Lattice gas on the edge-centred cubic lattice, with V₁, V₂, V₃ and ε_B

The infinite edge-centred cubic lattice consists of the integer points (x, y, z) with no odd coordinate (type A) or one (type B), with metric R² = x² + y² + z². Each site has an occupation n = 0 or 1, and H = Σ V nᵢnⱼ, counting each pair once, with couplings labelled by symmetry class. A particle also costs ε_B on type B.

class | R² | example | pairs per site
1 | 1 | (0,0,0) to (1,0,0), A–B | 3/2
2 | 2 | (1,0,0) to (0,1,0), B–B | 3
3 | 4 | (0,1,0) to (2,1,0), B–B, no site at its midpoint | 3/2

Bound the least energy per site E₀ at each density θ from 0 to 1, for (V₁, V₂, V₃, ε_B) = (8, 3, 3, 5), (10, 4, 5, 9) and (6, 1, 2, 6).

With spatial averages θ = ⟨n⟩ and P = ⟨nᵢnⱼ⟩, the energy per site is E = (3/2)V₁P₁ + 3V₂P₂ + (3/2)V₃P₃ + (3/4)ε_B θ_B. An inequality that holds in every state of a small cluster can be averaged over all the cluster's symmetry images. That makes it a linear constraint on these moments in any configuration, periodic or not. Below, a, b, c, … are the values on a cluster's sites, in order, and brackets give the classes of their pairs. Coexisting domains of two structures attain the chord between their points (θ, E). Kanamori's method proves a chord to be E₀ by writing E minus the chord as a sum of nonnegative terms. Overall θ = (θ_A + 3θ_B)/4.

For (8, 3, 3, 5), E = (15/4)θ_B + 12P₁ + 9P₂ + (9/2)P₃. A search of periodic cells suggests these structures, with moments (θ_A, θ_B, P₁, P₂, P₃):
I: the empty lattice; (0, 0, 0, 0, 0); θ = 0, E = 0
II: particles on type A and vacancies on type B; (1, 0, 0, 0, 0); θ = 1/4, E = 0
III: particles only at (0,0,0), (2,0,0), (2,1,0), (0,2,0), (2,2,0), (2,3,0), (0,0,1), (0,0,2), (2,0,2), (0,2,2), (1,2,2), (2,2,2), (3,2,2), (0,0,3), with periods (4,0,0), (0,4,0), (0,0,4) (32-site cell, space group Pm-3n); (1, 1/4, 1/4, 0, 0); θ = 7/16, E = 63/16
IV: vacancies only at (0,0,0), (2,1,0), (1,2,0), (2,0,1), (0,2,1), (1,0,2), (0,1,2), with periods (2,2,2), (2,−2,2), (−2,2,2) (16-site cell, space group Im-3m); (3/4, 1/2, 1/4, 1/4, 0); θ = 9/16, E = 57/8
V: vacancies only at (0,0,0), (2,1,0), (2,3,0), (0,2,1), (1,0,2), (3,0,2), (2,2,2), (0,2,3), with periods (4,0,0), (0,4,0), (0,0,4) (32-site cell, space group Pm-3n); (3/4, 3/4, 1/2, 1/2, 1/2); θ = 3/4, E = 249/16
VI: vacancies only at (1,2,0), (3,2,0), (0,0,1), (2,1,2), (2,3,2), (0,0,3), with periods (4,0,0), (0,4,0), (0,0,4) (32-site cell, space group Pm-3n); (1, 3/4, 3/4, 1/2, 1/2); θ = 13/16, E = 297/16
VII: the full lattice; (1, 1, 1, 1, 1); θ = 1, E = 117/4

Chord I–II is exact, as E = (15/4)θ_B + 12P₁ + 9P₂ + (9/2)P₃ ≥ 0.
On the right triangle a (0,0,0), b (1,0,0), c (0,1,0) [types ABB; ab, ac in class 1; bc in 2], the integer N = a+b+c has ⟨N⟩ = θ_A + 2θ_B and ⟨N²⟩ = θ_A + 2θ_B + 4P₁ + 2P₂, so (N−1)(N−2) ≥ 0 gives L₁ = 1 − θ_A − 2θ_B + 2P₁ + P₂ ≥ 0.
On the tetrahedron a (0,0,0), b (1,0,0), c (0,1,0), d (0,0,1) [types ABBB; ab, ac, ad in 1; bc, bd, cd in 2], N = a+b+c+d has ⟨N⟩ = θ_A + 3θ_B and ⟨N²⟩ = θ_A + 3θ_B + 6P₁ + 6P₂, so (N−1)(N−2) ≥ 0 gives L₂ = 1 − θ_A − 3θ_B + 3P₁ + 3P₂ ≥ 0.
Chord II–III is exact, as E − (21θ − 21/4) = (15/4)L₁ + (3/2)L₂ + (3/4)P₂ + (9/2)P₃ ≥ 0.
On (0,0,0), (1,0,0) [types AB; in class 1], L₃ = ⟨(1−a)(1−b)⟩ = 1 − θ_A − θ_B + P₁ ≥ 0.
On the square a (1,0,0), b (0,1,0), c (2,1,0), d (1,2,0) [types BBBB; ab, ac, bd, cd in 2; ad, bc in 3], N = a+b+c+d has ⟨N⟩ = 4θ_B and ⟨N²⟩ = 4θ_B + 8P₂ + 4P₃, so (N−1)(N−2) ≥ 0 gives L₄ = 1 − 4θ_B + 4P₂ + 2P₃ ≥ 0.
Chord III–IV is exact, as E − ((51/2)θ − 231/32) = (45/8)L₁ + (3/4)L₃ + (27/32)L₄ + (45/16)P₃ ≥ 0.
On (0,1,0), (2,1,0) [types BB; in class 3], L₅ = ⟨(1−a)(1−b)⟩ = 1 − 2θ_B + P₃ ≥ 0.
On the sites of L₂, N = a+b+c+d has ⟨N⟩ = θ_A + 3θ_B and ⟨N²⟩ = θ_A + 3θ_B + 6P₁ + 6P₂, so (N−2)(N−3) ≥ 0 gives L₆ = 3 − 2θ_A − 6θ_B + 3P₁ + 3P₂ ≥ 0.
On the sites of L₄, N = a+b+c+d has ⟨N⟩ = 4θ_B and ⟨N²⟩ = 4θ_B + 8P₂ + 4P₃, so (N−2)(N−3) ≥ 0 gives L₇ = 3 − 8θ_B + 4P₂ + 2P₃ ≥ 0.
Chord IV–V is exact, as E − (45θ − 291/16) = (39/4)L₃ + (9/8)L₅ + (3/4)L₆ + (27/16)L₇ ≥ 0.
On (1,0,0), (0,1,0) [types BB; in class 2], L₈ = ⟨(1−a)(1−b)⟩ = 1 − 2θ_B + P₂ ≥ 0.
Chord V–VI is exact, as E − (48θ − 327/16) = 12L₃ + (9/8)L₅ + (27/16)L₇ + (9/4)L₈ ≥ 0.
Chord VI–VII is exact, as E − (57θ − 111/4) = 12L₃ + (9/2)L₅ + 9L₈ + (9/4)(1 − θ_A) ≥ 0.

So at chemical potential μ the ground state has θ = 1/4 for 0 < μ < 21, θ = 7/16 for 21 < μ < 51/2, θ = 9/16 for 51/2 < μ < 45, θ = 3/4 for 45 < μ < 48 and θ = 13/16 for 48 < μ < 57. A linear program at fixed θ also bounds E₀, starting from the range that the one-site moments leave each term alone (Fréchet's inequalities). The table gives its bound at the θ of II, III, IV, V and VI as larger clusters are admitted, and the worst gap there, relative to the 1563/512 by which IV beats a random arrangement with the same θ, which has E = 5211/512.

θ | 1/4 | 7/16 | 9/16 | 3/4 | 13/16 | gap
each term alone (Fréchet) | 0 | 45/32 | 39/8 | 15 | 297/16 | 83%
plus L on ≤ 3 sites | 0 | 27/8 | 51/8 | 15 | 297/16 | 25%
plus L on ≤ 4 sites | 0 | 63/16 | 57/8 | 249/16 | 297/16 | 0

For (10, 4, 5, 9), E = (27/4)θ_B + 15P₁ + 12P₂ + (15/2)P₃. The candidates are:
I: θ = 0, E = 0
II: θ = 1/4, E = 0
III: θ = 7/16, E = 87/16
IV: θ = 9/16, E = 81/8
VIII: vacancies only where x + y − z ≡ 1 mod 4 (8-site cell, space group R-3m); (1, 1/2, 1/2, 1/4, 0); θ = 5/8, E = 111/8
VI: θ = 13/16, E = 417/16
VII: θ = 1, E = 165/4

Chord I–II is exact, as E = (27/4)θ_B + 15P₁ + 12P₂ + (15/2)P₃ ≥ 0.
Chord II–III is exact, as E − (29θ − 29/4) = (27/4)L₁ + (1/2)L₂ + (15/4)P₂ + (15/2)P₃ ≥ 0.
Chord III–IV is exact, as E − ((75/2)θ − 351/32) = (45/8)L₁ + (15/4)L₃ + (51/32)L₄ + (69/16)P₃ ≥ 0.
Chord IV–VIII is exact, as E − (60θ − 189/8) = 15L₃ + (15/16)L₄ + (3/2)L₅ + (33/16)L₇ ≥ 0.
Chord VIII–VI is exact, as E − (65θ − 107/4) = 15L₃ + (3/2)L₅ + 3L₇ + (5/4)(1 − θ_A) ≥ 0.
Chord VI–VII is exact, as E − (81θ − 159/4) = 15L₃ + (15/2)L₅ + 12L₈ + (21/4)(1 − θ_A) ≥ 0.
So θ = 1/4 for 0 < μ < 29, θ = 7/16 for 29 < μ < 75/2, θ = 9/16 for 75/2 < μ < 60, θ = 5/8 for 60 < μ < 65 and θ = 13/16 for 65 < μ < 81. At θ = 9/16 the linear program's bound, with Fréchet's inequalities always kept, drops from 81/8 to 161/16 without L₄. No other single L matters there.

For (6, 1, 2, 6), E = (9/2)θ_B + 9P₁ + 3P₂ + 3P₃. The candidates are:
I: θ = 0, E = 0
II: θ = 1/4, E = 0
IX: particles only at (0,0,0), (2,1,0), (1,2,0), (2,0,1), (0,2,1), (1,0,2), (0,1,2), with periods (2,2,2), (2,−2,2), (−2,2,2) (16-site cell, space group Im-3m); (1/4, 1/2, 0, 1/4, 0); θ = 7/16, E = 3
IV: θ = 9/16, E = 21/4
X: vacancies on type A and particles on type B; (0, 1, 0, 1, 1); θ = 3/4, E = 21/2
VII: θ = 1, E = 39/2

Chord I–II is exact, as E = (9/2)θ_B + 9P₁ + 3P₂ + 3P₃ ≥ 0.
On (1,0,0), (0,1,0), (2,1,0) [types BBB; ab, ac in 2; bc in 3], (b+c−a)(b+c−a−1) ≥ 0 gives L₉ = θ_B − 2P₂ + P₃ ≥ 0.
Chord II–IX is exact, as E − (16θ − 4) = 3L₁ + L₂ + (3/2)L₉ + (3/2)P₃ ≥ 0.
Chord IX–IV is exact, as E − (18θ − 39/8) = (9/2)L₁ + (3/8)L₅ + (3/4)L₉ + (15/8)P₃ ≥ 0.
Chord IV–X is exact, as E − (28θ − 21/2) = 3L₃ + (3/2)L₅ + 2L₆ + (3/2)L₉ ≥ 0.
Chord X–VII is exact, as E − (36θ − 33/2) = 9L₃ + (15/4)L₅ + 3L₈ + (3/4)(1 − P₃) ≥ 0.
So θ = 1/4 for 0 < μ < 16, θ = 7/16 for 16 < μ < 18, θ = 9/16 for 18 < μ < 28 and θ = 3/4 for 28 < μ < 36.

The searches whose results were kept took 0.7 s.